Anticommutation bounds for Ising bonds with mixed axes on a polyhedron of 8 triangles and 2 quadrilaterals

With Pauli matrices X, Y, Z on 8 sites, H is the sum of
XᵢXⱼ on i–j = 1–2, 1–4, 2–3, 3–4, 5–6, 5–7, 6–8, 7–8
3ZᵢZⱼ on i–j = 1–6, 2–4, 2–7, 2–8, 3–7, 4–5, 4–6, 6–7
Bound its lowest eigenvalue E₀.

Bounds, including those on the stars' eigenvalues, are rounded outwards (lower ones down, upper ones up). Percentages come from the printed bounds.

The 16 terms alone give E₀ ≥ −8×1 − 8×3 = −32. If strings P anticommute in pairs, (Σ cP)² = Σ c². Split H into such groups, and add up their minima:
  X₁X₂ + 3Z₂Z₈ ≥ −√10
  X₁X₄ + 3Z₄Z₆ ≥ −√10
  X₂X₃ + 3Z₂Z₇ ≥ −√10
  X₃X₄ + 3Z₂Z₄ ≥ −√10
  X₅X₆ + 3Z₆Z₇ ≥ −√10
  X₅X₇ + 3Z₄Z₅ ≥ −√10
  X₆X₈ + 3Z₁Z₆ ≥ −√10
  X₇X₈ + 3Z₃Z₇ ≥ −√10
So E₀ ≥ −8×√10 ≥ −25.299.

Or split H into stars, each with half of each of one site's bonds. Their lowest eigenvalues are at least −1.803 for {1,3,5,8} and −4.61 for {2,4,6,7}, so E₀ ≥ −25.652.

From above, take a stabilizer state with Z₁Z₆ = Z₂Z₄ = Z₂Z₇ = Z₂Z₈ = Z₃Z₇ = Z₄Z₅ = Z₄Z₆ = −1. Then Z₆Z₇ = Z₂Z₄·Z₂Z₇·Z₄Z₆ = −1. The other 8 terms average 0, as each anticommutes with one of these (X₁X₂ with Z₁Z₆, X₁X₄ with Z₁Z₆, X₂X₃ with Z₂Z₄, X₃X₄ with Z₂Z₄, X₅X₆ with Z₁Z₆, X₅X₇ with Z₂Z₇, X₆X₈ with Z₁Z₆, X₇X₈ with Z₂Z₇). So E₀ ≤ −8×3 = −24.

Diagonalization certifies −24.34828 ≤ E₀ ≤ −24.34827. Relative to that upper bound, the groups are 3.9% off, the stars 5.4% and the stabilizer state 1.4%. A moment bound minimizes ⟨H⟩ requiring only ⟨O†O⟩ ≥ 0, for O in the span of 1 and:
  the 24 single Paulis (18 moments after symmetry): no gain over −32
  the 16 terms, knowing only which anticommute (Lovász): E₀ ≥ −25.299, 3.9% off
  the terms, with their true products (31 moments): E₀ ≥ −25.299, 3.9% off
  + all strings on a site or bond (182 moments): E₀ ≥ −24.453, 0.43% off
  + products of touching terms (226 moments, 0.2 s): E₀ ≥ −24.34829, <0.001% off
  + products of any two terms (364 moments, 0.6 s): E₀ ≥ −24.34828, <0.001% off

Uncertified means of each type of term:
term | Lovász | last relaxation | a ground state
XX | −0.316 | −0.091 | −0.091
ZZ | −0.949 | −0.984 | −0.984